Bounds on the charge dispersion of a superconducting island with Josephson energy −25 cos φ − 3 cos 4φ

A superconducting island has H = 4(n − g)² + V in units of its charging energy e²/2C, with V = −25 cos φ − 3 cos 4φ. The phase φ has period 2π, and n = −i d/dφ counts Cooper pairs, with no cut-off. The offset charge is g. V has a local minimum of −28.0 at φ = 0; a local minimum of 22.0 at φ = π; local maxima of 23.2 at φ ≈ ±2.67. Bound the charge dispersion, Δ, which is the ground energy at g = ½ minus that at g = 0.

Bounds, including derived ones, are rounded outwards (lower ones down, upper ones up). The relative width of Δ's interval comes from the printed numbers.

Gauging g away makes ψ periodic at g = 0 and antiperiodic at g = ½. Let E₀ be the lowest periodic level, and E₊ and E₋ the lowest even and odd antiperiodic ones, so that Δ = min(E₊, E₋) − E₀. In z = cos φ, V = −24z⁴ + 24z² − 25z − 3. Each of these states has the sign of a known function G, so μₜ = ∫zᵗ Gψ dφ are moments of a positive measure (Handy and Bessis). Write (H − E)Gh = GR, with primes for d/dz. Then ∫GRψ = 0 for h = zᵗ is their recursion, and their Hankel minors are nonnegative.
For E₀, with G = 1 and μ₀ = 1:
  R = (4z² − 4)h″ + 4zh′ + (−24z⁴ + 24z² − 25z − 3 − E)h
  −24μₜ₊₄ + 24μₜ₊₂ − 25μₜ₊₁ + [(4t² − 3) − E]μₜ − 4t(t − 1)μₜ₋₂ = 0
  μ₄ = (−3 − E − 25μ₁ + 24μ₂)/24
  μ₅ = (μ₁ − Eμ₁ − 25μ₂ + 24μ₃)/24
  μ₆ = (−11 − E − 25μ₁ + 37μ₂ − Eμ₂ − 25μ₃)/24
  μ₂μ₄ − μ₃² = (−3μ₂ − Eμ₂ − 25μ₁μ₂ + 24μ₂² − 24μ₃²)/24 ≥ 0
For E₊, with G = cos(φ/2) and μ₀ = 1:
  R = (4z² − 4)h″ + (8z − 4)h′ + (−24z⁴ + 24z² − 25z − 2 − E)h
  −24μₜ₊₄ + 24μₜ₊₂ − 25μₜ₊₁ + [2(2t² + 2t − 1) − E]μₜ − 4tμₜ₋₁ − 4t(t − 1)μₜ₋₂ = 0
  μ₄ = (−2 − E − 25μ₁ + 24μ₂)/24
  μ₅ = (−4 + 6μ₁ − Eμ₁ − 25μ₂ + 24μ₃)/24
  μ₆ = (−10 − E − 33μ₁ + 46μ₂ − Eμ₂ − 25μ₃)/24
  μ₂μ₄ − μ₃² = (−2μ₂ − Eμ₂ − 25μ₁μ₂ + 24μ₂² − 24μ₃²)/24 ≥ 0
For E₋, with G = sin(φ/2) and μ₀ = 1:
  R = (4z² − 4)h″ + (8z + 4)h′ + (−24z⁴ + 24z² − 25z − 2 − E)h
  −24μₜ₊₄ + 24μₜ₊₂ − 25μₜ₊₁ + [2(2t² + 2t − 1) − E]μₜ + 4tμₜ₋₁ − 4t(t − 1)μₜ₋₂ = 0
  μ₄ = (−2 − E − 25μ₁ + 24μ₂)/24
  μ₅ = (4 + 6μ₁ − Eμ₁ − 25μ₂ + 24μ₃)/24
  μ₆ = (−10 − E − 17μ₁ + 46μ₂ − Eμ₂ − 25μ₃)/24
  μ₂μ₄ − μ₃² = (−2μ₂ − Eμ₂ − 25μ₁μ₂ + 24μ₂² − 24μ₃²)/24 ≥ 0

An h with R > 0 contradicts this, and so excludes E. For G = 1 and E = −17,
  h = −z⁴ − z³ − 0.4z² − 1.3z − 0.2
  h′ = −4z³ − 3z² − 0.8z − 1.3
  h″ = −12z² − 6z − 0.8
  R = 24z⁸ + 24z⁷ − 14.4z⁶ + 32.2z⁵ − 57.8z⁴ − 71.2z³ + 63.7z² + 5.6z + 0.4
R is positive for −1 < z < 1, with minimum 0.21 at z ≈ 0.876. Here h changes sign at z ≈ −0.159. Kept only where h < 0, so that hR < 0, the test function is a trial state of energy below E, so E₀ < −17.
For G = cos(φ/2) and E = −19.4,
  h = z⁴ + 0.7z + 0.76
  h′ = 4z³ + 0.7
  h″ = 12z²
  R = −24z⁸ + 24z⁶ − 41.8z⁵ + 79.16z⁴ + 0.8z³ − 47.26z² − 1.22z + 10.424
R is positive for −1 < z < 1. As h > 0 too, the local energy E + R/h exceeds E, and E₊ > −19.4 (Barta).
The table has the best bounds found as more moments are used, each with an exactly checked h. Diagonalization guides the search for E.

moments up to | E₀ | E₊ | E₋ | Δ | seconds
z⁴ | [−28.1, 23.5] | [−27.1, 24.4] | [−27.2, 24.3] | ≤ 52.4 | 0.08
z⁶ | [−22.5, −11.9] | [−21.6, −13.4] | [−12.6, −1.9] | ≤ 9.1 | 0.08
z⁸ | [−19.5, −17.2] | [−19.2, −17.6] | [−6.5, −2.8] | ≤ 1.9 | 0.09
z¹⁰ | [−18.67, −18.42] | [−18.62, −18.47] | [−4.47, −4.15] | ≤ 0.2 | 0.1
z¹² | [−18.565, −18.540] | [−18.559, −18.545] | [−4.302, −4.260] | ≤ 0.02 | 0.1
z¹⁶ | [−18.55306, −18.55295] | [−18.552932, −18.552884] | [−4.27812, −4.27795] | [0.000018, 0.000176] | 0.2
z²⁰ | [−18.55300787, −18.55300765] | [−18.552909340, −18.552909246] | [−4.27802942, −4.27802908] | [0.000098310, 0.000098624] | 0.4
z²⁴ | [−18.5530077572, −18.5530077567] | [−18.5529092954, −18.5529092947] | [−4.2780292350, −4.2780292345] | [0.0000984613, 0.0000984625] | 0.5

The last interval for Δ has a width of 1.2×10⁻⁵ times its midpoint. At g = ½ the ground state is even about φ = 0 in this gauge, and the first excitation energy lies in [14.2748800597, 14.2748800609].

The same method gives Δ as the capacitance is scaled, with V and the unit of energy kept. The factors 2 and 3 were not tried, as diagonalization gives too small a Δ there.

factor | Δ
0.5 | [0.007985899, 0.007985945]
1 | [0.0000984613, 0.0000984625]